Ground state of 4 logarithmic charges on the interval (−1, 3) beside 3 fixed charges

4 classical unit charges move on the interval (−1, 3), with the pair energy −ln|x − x′|. Each also has the energy U(x) = −ln|x + 1| − (3/2) ln|x| − (3/2) ln|x − 3|, from a charge 1 fixed at −1, a charge 3/2 fixed at 0 and a charge 3/2 fixed at 3. Find the lowest energy E₀, and how many charges lie on each side of 0.

Bounds, including the cost of any other n, are rounded outwards (lower ones down, upper ones up). Gaps come from the printed bounds.

With the order fixed, and the number n of charges left of 0, every term is convex, so the energy lies above its tangent plane and a stationary point is that sector's minimum. Following Stieltjes, let y = Π(x − x_i). The force on x_i from the other mobile charges is y″/(2y′), and must equal U′ = −1/(x + 1) − (3/2)/x − (3/2)/(x − 3). So (x³ − 2x² − 3x)y″ + (8x² − 9x − 9)y′ vanishes at all 4 zeros of y, and is a multiple of y. The leading power fixes the factor as 44x + λ, with λ still free.

Moving 44xy to the left leaves a tridiagonal eigenvalue problem for λ:
1 ↦ −44x
x ↦ −36x² − 9x − 9
x² ↦ −26x³ − 22x² − 24x
x³ ↦ −14x⁴ − 39x³ − 45x²
x⁴ ↦ −60x⁴ − 72x³
The leading minors of λ minus this matrix, by the three-term recursion, are
λ
λ² + 9λ − 396
λ³ + 31λ² − 1062λ − 8712
λ⁴ + 70λ³ − 1023λ² − 60660λ + 123552
λ⁵ + 130λ⁴ + 2169λ³ − 153288λ² − 2445552λ + 16194816

The last has 5 real roots. Each gives a y with a different n, as isolating its zeros in interval arithmetic shows, so every sector is covered. Σx and E use the unrounded zeros.
λ | Σx | zeros | n | E, at least
−91.301 | −2.236 | −0.905, −0.703, −0.441, −0.187 | 4 | 7.2486
−53.021 | 0.498 | −0.873, −0.607, −0.282, 2.261 | 3 | −1.6652
−21.351 | 2.761 | −0.823, −0.456, 1.591, 2.448 | 2 | −6.6057
5.13 | 4.652 | −0.731, 0.999, 1.845, 2.54 | 1 | −8.182399
30.542 | 6.467 | 0.578, 1.284, 2.003, 2.603 | 0 | −6.5876
Each sector attains its E, so −8.182399 ≤ E₀ ≤ −8.182398, with n = 1. Any other n costs at least 1.5 more. For n = 1, y ≈ x⁴ − 4.652x³ + 5.127x² + 1.951x − 3.423.

Cluster bounds, for comparison. Averaging over all subsets of m charges, E is 12/(m(m − 1)) times the mean energy of a subset in the weaker field tU, with t = (m − 1)/3. The same equation gives a subset's minimum. The last column is the gap per pair, relative to the unit coupling.
m | t | best positions | minimum | factor | lower bound | gap
2 | 1/3 | −0.715, 2.246 | −1.81143 | 6 | −10.869 | 45%
3 | 2/3 | −0.727, 1.346, 2.451 | −4.60777 | 2 | −9.216 | 17%